Local energies for hard-core bosons on a graph of six sites and six bonds

The bonds ⟨ij⟩ are 1–2, 2–3, 3–4, 3–5, 4–6, 5–6. N bosons, at most one to a site, have H = Σ [V nᵢnⱼ − t(bᵢ†bⱼ + bⱼ†bᵢ)]. Enclose the lowest eigenvalue E₀ for
  (a) N = 2; t = 1 on 4–6, 5–6 and 2 elsewhere; V = −2 on 1–2, 2–3, 2 on 3–4, 3–5 and −1 elsewhere
  (b) N = 2; t = 1; V = 2
  (c) N = 2; t = 1; V = 4

Bounds are rounded outwards (lower ones down, upper ones up). Percentages come from the rounded numbers as printed.

(a) No off-diagonal element is positive, so by Perron–Frobenius some ground state is nonnegative and has every symmetry. Up to the site permutation (4 5), the amplitudes (with their weights) are ψ₁ on 110000 (1), ψ₂ on 101000 (1), ψ₃ on 100100 (2), ψ₄ on 100001 (1), ψ₅ on 011000 (1), ψ₆ on 010100 (2), ψ₇ on 010001 (1), ψ₈ on 001100 (2), ψ₉ on 001001 (1), ψ₁₀ on 000110 (1), ψ₁₁ on 000101 (2). The weight w counts the configurations that share an amplitude. H is symmetric for the squared norm Σ wψ², and ⟨H⟩ = Σ wψ(Hψ)/Σ wψ². On the amplitudes, H acts as
  (Hψ)₁ = −2ψ₁ − 2ψ₂
  (Hψ)₂ = −2ψ₁ − 4ψ₃ − 2ψ₅
  (Hψ)₃ = −2ψ₂ − ψ₄ − 2ψ₆
  (Hψ)₄ = −2ψ₃ − 2ψ₇
  (Hψ)₅ = −2ψ₂ − 2ψ₅ − 4ψ₆
  (Hψ)₆ = −2ψ₃ − 2ψ₅ − ψ₇ − 2ψ₈
  (Hψ)₇ = −2ψ₄ − 2ψ₆ − 2ψ₉
  (Hψ)₈ = −2ψ₆ + 2ψ₈ − ψ₉ − 2ψ₁₀
  (Hψ)₉ = −2ψ₇ − 2ψ₈ − 4ψ₁₁
  (Hψ)₁₀ = −4ψ₈ − 2ψ₁₁
  (Hψ)₁₁ = −2ψ₉ − ψ₁₀ − ψ₁₁
The row sums are −4, −8, −5, −4, −8, −7, −6, −3, −8, −6, −4, so E₀ ≥ −8 (Gershgorin).

For any positive ψ, the lowest level is a weighted average of the entry-by-entry ratios Hψ/ψ, as the overlap of ψ with that nonnegative ground state shows. So the least ratio is a lower bound (Barta), while ⟨H⟩ is an upper bound. ψ = (3, 5, 3, 2, 6, 4, 3, 2, 3, 2, 2) gives Hψ = (−16, −30, −20, −12, −38, −25, −18, −11, −18, −12, −10), with ratios of about −5.33, −6, −6.67, −6, −6.33, −6.25, −6, −5.5, −6, −6, −5. The least gives E₀ ≥ −20/3 ≥ −6.6667, and ⟨H⟩ = (−48 − 150 − 120 − 24 − 228 − 200 − 54 − 44 − 54 − 24 − 40)/(9 + 25 + 18 + 4 + 36 + 32 + 9 + 8 + 9 + 4 + 8) = −493/81 ≤ −6.0864.

ψ = (6, 12, 8, 5, 15, 10, 7, 5, 7, 5, 4) gives Hψ = (−36, −74, −49, −30, −94, −63, −44, −27, −40, −28, −23), with ratios of about −6, −6.17, −6.125, −6, −6.27, −6.3, −6.29, −5.4, −5.71, −5.6, −5.75. The least gives E₀ ≥ −63/10 = −6.3, and ⟨H⟩ = (−216 − 888 − 784 − 150 − 1410 − 1260 − 308 − 270 − 280 − 140 − 184)/(36 + 144 + 128 + 25 + 225 + 200 + 49 + 50 + 49 + 25 + 32) = −5890/963 ≤ −6.1163.

Hence −6.3 ≤ E₀ ≤ −6.1163, a gap of 4.5% of the trial energy's depth below the best unsymmetrized configuration (at −2). Numerically (uncertified) E₀ ≈ −6.1401, so the lower bound has 87% of the slack.

(b) Now
  (Hψ)₁ = 2ψ₁ − ψ₂
  (Hψ)₂ = −ψ₁ − 2ψ₃ − ψ₅
  (Hψ)₃ = −ψ₂ − ψ₄ − ψ₆
  (Hψ)₄ = −2ψ₃ − ψ₇
  (Hψ)₅ = −ψ₂ + 2ψ₅ − 2ψ₆
  (Hψ)₆ = −ψ₃ − ψ₅ − ψ₇ − ψ₈
  (Hψ)₇ = −ψ₄ − 2ψ₆ − ψ₉
  (Hψ)₈ = −ψ₆ + 2ψ₈ − ψ₉ − ψ₁₀
  (Hψ)₉ = −ψ₇ − 2ψ₈ − 2ψ₁₁
  (Hψ)₁₀ = −2ψ₈ − 2ψ₁₁
  (Hψ)₁₁ = −ψ₉ − ψ₁₀ + 2ψ₁₁
The row sums are 1, −4, −3, −3, −1, −4, −4, −1, −5, −4, 0, so E₀ ≥ −5.

ψ = (1, 5, 5, 5, 3, 5, 6, 3, 5, 3, 2) gives Hψ = (−3, −14, −15, −16, −9, −17, −20, −7, −16, −10, −4), with ratios of about −3, −2.8, −3, −3.2, −3, −3.4, −3.33, −2.33, −3.2, −3.33, −2. The least gives E₀ ≥ −17/5 = −3.4, and ⟨H⟩ = (−3 − 70 − 150 − 80 − 27 − 170 − 120 − 42 − 80 − 30 − 16)/(1 + 25 + 50 + 25 + 9 + 50 + 36 + 18 + 25 + 9 + 8) = −197/64 ≤ −3.0781.

ψ = (3, 13, 14, 15, 9, 16, 19, 7, 13, 7, 4) gives Hψ = (−7, −40, −44, −47, −27, −49, −60, −22, −41, −22, −12), with ratios of about −2.33, −3.08, −3.14, −3.13, −3, −3.06, −3.16, −3.14, −3.15, −3.14, −3. The least gives E₀ ≥ −60/19 ≥ −3.1579, and ⟨H⟩ = (−21 − 520 − 1232 − 705 − 243 − 1568 − 1140 − 308 − 533 − 154 − 96)/(9 + 169 + 392 + 225 + 81 + 512 + 361 + 98 + 169 + 49 + 32) = −6520/2097 ≤ −3.1092.

Hence −3.1579 ≤ E₀ ≤ −3.1092, a gap of 1.6% of the trial energy's depth below the best unsymmetrized configuration (at 0). Numerically E₀ ≈ −3.1105, so the lower bound has 97% of the slack.

(c) Now
  (Hψ)₁ = 4ψ₁ − ψ₂
  (Hψ)₂ = −ψ₁ − 2ψ₃ − ψ₅
  (Hψ)₃ = −ψ₂ − ψ₄ − ψ₆
  (Hψ)₄ = −2ψ₃ − ψ₇
  (Hψ)₅ = −ψ₂ + 4ψ₅ − 2ψ₆
  (Hψ)₆ = −ψ₃ − ψ₅ − ψ₇ − ψ₈
  (Hψ)₇ = −ψ₄ − 2ψ₆ − ψ₉
  (Hψ)₈ = −ψ₆ + 4ψ₈ − ψ₉ − ψ₁₀
  (Hψ)₉ = −ψ₇ − 2ψ₈ − 2ψ₁₁
  (Hψ)₁₀ = −2ψ₈ − 2ψ₁₁
  (Hψ)₁₁ = −ψ₉ − ψ₁₀ + 4ψ₁₁
The row sums are 3, −4, −3, −3, 1, −4, −4, 1, −5, −4, 2, so E₀ ≥ −5.

ψ = (1, 5, 5, 5, 3, 5, 6, 2, 4, 2, 1) gives Hψ = (−1, −14, −15, −16, −3, −16, −19, −3, −12, −6, −2), with ratios of about −1, −2.8, −3, −3.2, −1, −3.2, −3.17, −1.5, −3, −3, −2. The least gives E₀ ≥ −16/5 = −3.2, and ⟨H⟩ = (−1 − 70 − 150 − 80 − 9 − 160 − 114 − 12 − 48 − 12 − 4)/(1 + 25 + 50 + 25 + 9 + 50 + 36 + 8 + 16 + 4 + 2) = −330/113 ≤ −2.9203.

ψ = (1, 6, 7, 8, 3, 7, 9, 2, 5, 2, 1) gives Hψ = (−2, −18, −21, −23, −8, −21, −27, −6, −15, −6, −3), with ratios of about −2, −3, −3, −2.875, −2.67, −3, −3, −3, −3, −3, −3. The least gives E₀ ≥ −3, and ⟨H⟩ = (−2 − 108 − 294 − 184 − 24 − 294 − 243 − 24 − 75 − 12 − 6)/(1 + 36 + 98 + 64 + 9 + 98 + 81 + 8 + 25 + 4 + 2) = −211/71 ≤ −2.9718.

Hence −3 ≤ E₀ ≤ −2.9718, a gap of 0.95% of the trial energy's depth below the best unsymmetrized configuration (at 0). Numerically E₀ ≈ −2.9730, so the lower bound has 96% of the slack.